Seven quantum particles joined as a network of 16 bonds: bounds from springs

Seven distinguishable particles of mass 1 move in the one-dimensional continuum at zero total momentum. They are bonded along 12, 13, 14, 15, 16, 17, 23, 24, 25, 26, 27, 36, 37, 45, 47, 56, and H = Σpᵢ²/2mᵢ + Σ_bonds v(r), with ħ = 1. Bound the ground-state energy E for v = ln r and v = r.

Bounds are rounded outwards (lower ones down, upper ones up), and the constants in their formulas in the safe direction. Percentages come from the printed numbers.

If the kinetic energy is at least Σap², with each p conjugate to its bond, then E is at least the sum of the lowest levels e(a) of ap² + v. The naive split divides each particle's 1/2m equally among its bonds. Any springs kr²/2 on the bonds give a split that wastes nothing: if their ground state has ⟨r²⟩ = (1/2)D on a bond, then a = kD²/2 and p = Σₗ⟨rₗ·r⟩pₗ/⟨r²⟩ (optimized Hall–Post). In the tables D, a and e are rounded down in turn, and sums count each bond of a row. For k = 1 the normal modes' z = ω² solve (z − 7)²(z² − 9z + 19)² = 0, and are 3.38, 3.38, 5.62, 5.62, 7, 7, so Σω = ΣD ≈ 13.71.
bonds | naive a | D | a
12 | 1/12 + 1/12 = 1/6 | 0.755928 | 0.285713
13, 14, 15, 16, 17, 23, 24, 25, 26, 27 | 1/12 + 1/8 = 5/24 | 0.839824 | 0.352652
36, 37, 45, 47, 56 | 1/8 + 1/8 = 1/4 | 0.911165 | 0.415110

For v = ln r, scaling gives e(a) ≥ −0.529838 + (ln a)/2. The best springs obey k ∝ 1/D, solved by iteration (0.08 s) and rounded.
bond | naive e | e at k = 1 | tuned k | D | a | e
12 | −1.4258 | −1.15623 | 1 | 0.79056 | 0.31249 | −1.11143
13 (×10) | −1.3142 | −1.05098 | 0.88 | 0.90267 | 0.35851 | −1.04274
36 (×5) | −1.2230 | −0.96945 | 0.79 | 1.00077 | 0.39560 | −0.99352
Summing over bonds gives E ≥ −20.6828 (naive), −16.51328 (k = 1) and −16.50643 (tuned k). Parabolas α + 6.36 kr²/2 that touch v lie above it, so envelope theory gives Σα + (1/2)Σω ≤ −21.5717 + 6.3437 × √6.36, and E ≤ −5.5734. A Gaussian with variances sD has ⟨H⟩ ≤ 1.5860/s + 8 ln s − 10.790, so E ≤ −15.7358 at s = 0.198. Write it as exp(−ρ²/4s). Any function of this hyperradius ρ sees at most −1.0574∇² + 16 ln ρ − 23.717 in 6 dimensions, the operator that reproduces those terms, so E ≤ −15.9412.
Thus −16.50643 ≤ E ≤ −15.9412. Relative to ⟨T⟩ = 8, the three splits fall short by 59%, 7.2% and 7.1%, and the envelope misses by 130%. Tuning the springs closes 1% of the gap left at k = 1.

For v = r, scaling gives e(a) ≥ 1.01879 a^(1/3). The best springs obey k ∝ 1/√D, solved by iteration (0.06 s) and rounded.
bond | naive e | e at k = 1 | tuned k | D | a | e
12 | 0.560 | 0.67100 | 1 | 0.772667 | 0.298507 | 0.68087
13 (×10) | 0.603 | 0.71978 | 0.94 | 0.868871 | 0.354820 | 0.72125
36 (×5) | 0.641 | 0.75998 | 0.9 | 0.951337 | 0.407268 | 0.75517
Summing over bonds gives E ≥ 9.795 (naive), 11.66870 (k = 1) and 11.66922 (tuned k). Parabolas α + 1.89 kr²/2 that touch v lie above it, so envelope theory gives Σα + (1/2)Σω ≤ 4.549 + 6.611 × √1.89, and E ≤ 13.638. A Gaussian with variances sD has ⟨H⟩ ≤ 1.6527/s + 12.030 √s, so E ≤ 11.732 at s = 0.423. Functions of its hyperradius see at most −1.1018∇² + 5.1193 ρ in 6 dimensions, so E ≤ 11.712.
Thus 11.66922 ≤ E ≤ 11.712. Relative to the best upper bound, the three splits fall short by 16%, 0.37% and 0.37%, and the envelope misses by 16%. Tuning the springs closes 1% of the gap left at k = 1.